Certified correlations of the spin-½ Heisenberg comb on a J₁–J₂ backbone

Each cell n ∈ ℤ has spins aₙ and bₙ of length ½ (ħ = 1), and

H = Σₙ [−aₙ·aₙ₊₁ + aₙ·bₙ + 0.25 aₙ·aₙ₊₂].

Bound the mean of O = aₙ·bₙ, averaged over n, in every ground state, and then other correlations.

Bounds, including those on probabilities, are rounded outwards (lower ones down, upper ones up). Widths and probabilities come from the printed bounds.

The spectrum of O runs from −0.75 to 0.25. A matrix-product state of bond dimension χ = 48 has energy at most U = −0.81726 per cell. A ground state of H is a trial state for H + tΣₙO, so if that operator's energy is at least L(t), then t⟨O⟩ ≥ L(t) − U.

For t = 2, that operator is the sum of the translates of

K = −0.6 a₁·a₂ − 0.4 a₂·a₃ + 1.3 a₁·b₁ + 1.7 a₂·b₂ + 0.25 a₁·a₃.

The sectors of K begin at −2.2912 for total spin ½, −0.985 for 3/2 and 0.5625 for 5/2. So ⟨O⟩ ≥ (−2.292 + 0.81726)/2 ≥ −0.738.

For t = −0.5, take

K = −0.55 a₁·a₂ − 0.45 a₂·a₃ + 0.2 a₁·b₁ + 0.3 a₂·b₂ + 0.25 a₁·a₃.

The sectors of K begin at −0.4994 for total spin ½, −0.307 for 3/2 and −0.0625 for 5/2. So ⟨O⟩ ≤ (−0.500 + 0.81726)/(−0.5) ≤ −0.634.

Averaged over translations, any state's density matrix on the consecutive sites a₁, b₁, a₂, b₂, a₃, b₃, a₄, b₄, a₅, b₅ (written a₁…b₅) has equal marginals on its first and last eight spins. Minimizing the energy over all such matrices, at round values of t picked with hindsight from the optimization below, gives:

t | L(t) | ⟨O⟩
−0.2 | −0.6776 | ≤ −0.698
−0.1 | −0.7474 | ≤ −0.698
−0.05 | −0.7825 | ≤ −0.695
0.1 | −0.8887 | ≥ −0.715
0.2 | −0.9601 | ≥ −0.715
0.5 | −1.177 | ≥ −0.720

With t optimized for each side, and shown rounded, the interval closes as follows. Each row rests on separate certificates, which are not printed. Widths are fractions of the operator's spectral range.

best cluster tried of each length, by L(0) | L(0) | best t (lower, upper) | ⟨O⟩ | width | time
a₁…a₃ | −0.840 | 1.73, −0.65 | −0.737 to −0.640 | 9.7% | 0.04 s
b₁…a₄ | −0.8255 | 0.80, −0.41 | −0.729 to −0.668 | 6.1% | 0.05 s
b₁…b₄ | −0.8190 | 0.27, −0.20 | −0.717 to −0.687 | 3.0% | 0.08 s
b₁…a₅ | −0.81826 | 0.21, −0.169 | −0.716 to −0.694 | 2.2% | 0.1 s
a₁…a₅ | −0.81775 | 0.14, −0.12 | −0.714 to −0.699 | 1.5% | 0.2 s
a₁…b₅ | −0.81775 | 0.14, −0.12 | −0.714 to −0.699 | 1.5% | 0.8 s

Without any U, a₁…b₅ allows −0.75 to 0.25; with U = −0.437 (χ = 1), −0.75 to −0.249; with U = −0.779 (χ = 2), −0.748 to −0.617; with U = −0.81658 (χ = 4), −0.718 to −0.695.

The same method bounds other means. The last two columns, from the density matrix that gives L(0) and from the trial state, are uncertified.

operator | spectral range | proved on a₁…b₅ | width | at L(0) | trial state
aₙ·aₙ₊₁ | 1 | 0.097 to 0.116 | 1.9% | 0.106 | 0.109
aₙ·bₙ | 1 | −0.714 to −0.699 | 1.5% | −0.707 | −0.706
aₙ·aₙ₊₂ | 1 | −0.037 to 0.002 | 3.9% | −0.018 | −0.007
bₙ·aₙ₊₁ | 1 | −0.140 to −0.114 | 2.6% | −0.127 | −0.130
bₙ·aₙ₊₂ | 1 | −0.002 to 0.035 | 3.7% | 0.017 | 0.006
bₙ·bₙ₊₂ | 1 | −0.037 to 0.002 | 3.9% | −0.018 | −0.006
bₙ·aₙ₊₃ | 1 | 0.00006 to 0.038 | 3.8% | 0.017 | 0.011
aₙ·aₙ₊₃ | 1 | −0.040 to −0.0004 | 4.0% | −0.018 | −0.011
bₙ·bₙ₊₃ | 1 | −0.042 to −0.0004 | 4.2% | −0.018 | −0.012

These averages over n have consequences. The spins aₙ and bₙ are entangled for at least some n, as −0.699 < −0.25, the limit for separable states, and form a singlet with mean probability 94.9 to 96.4%. The signs of ⟨aₙ·aₙ₊₂⟩, ⟨bₙ·aₙ₊₂⟩ and ⟨bₙ·bₙ₊₂⟩ stay open.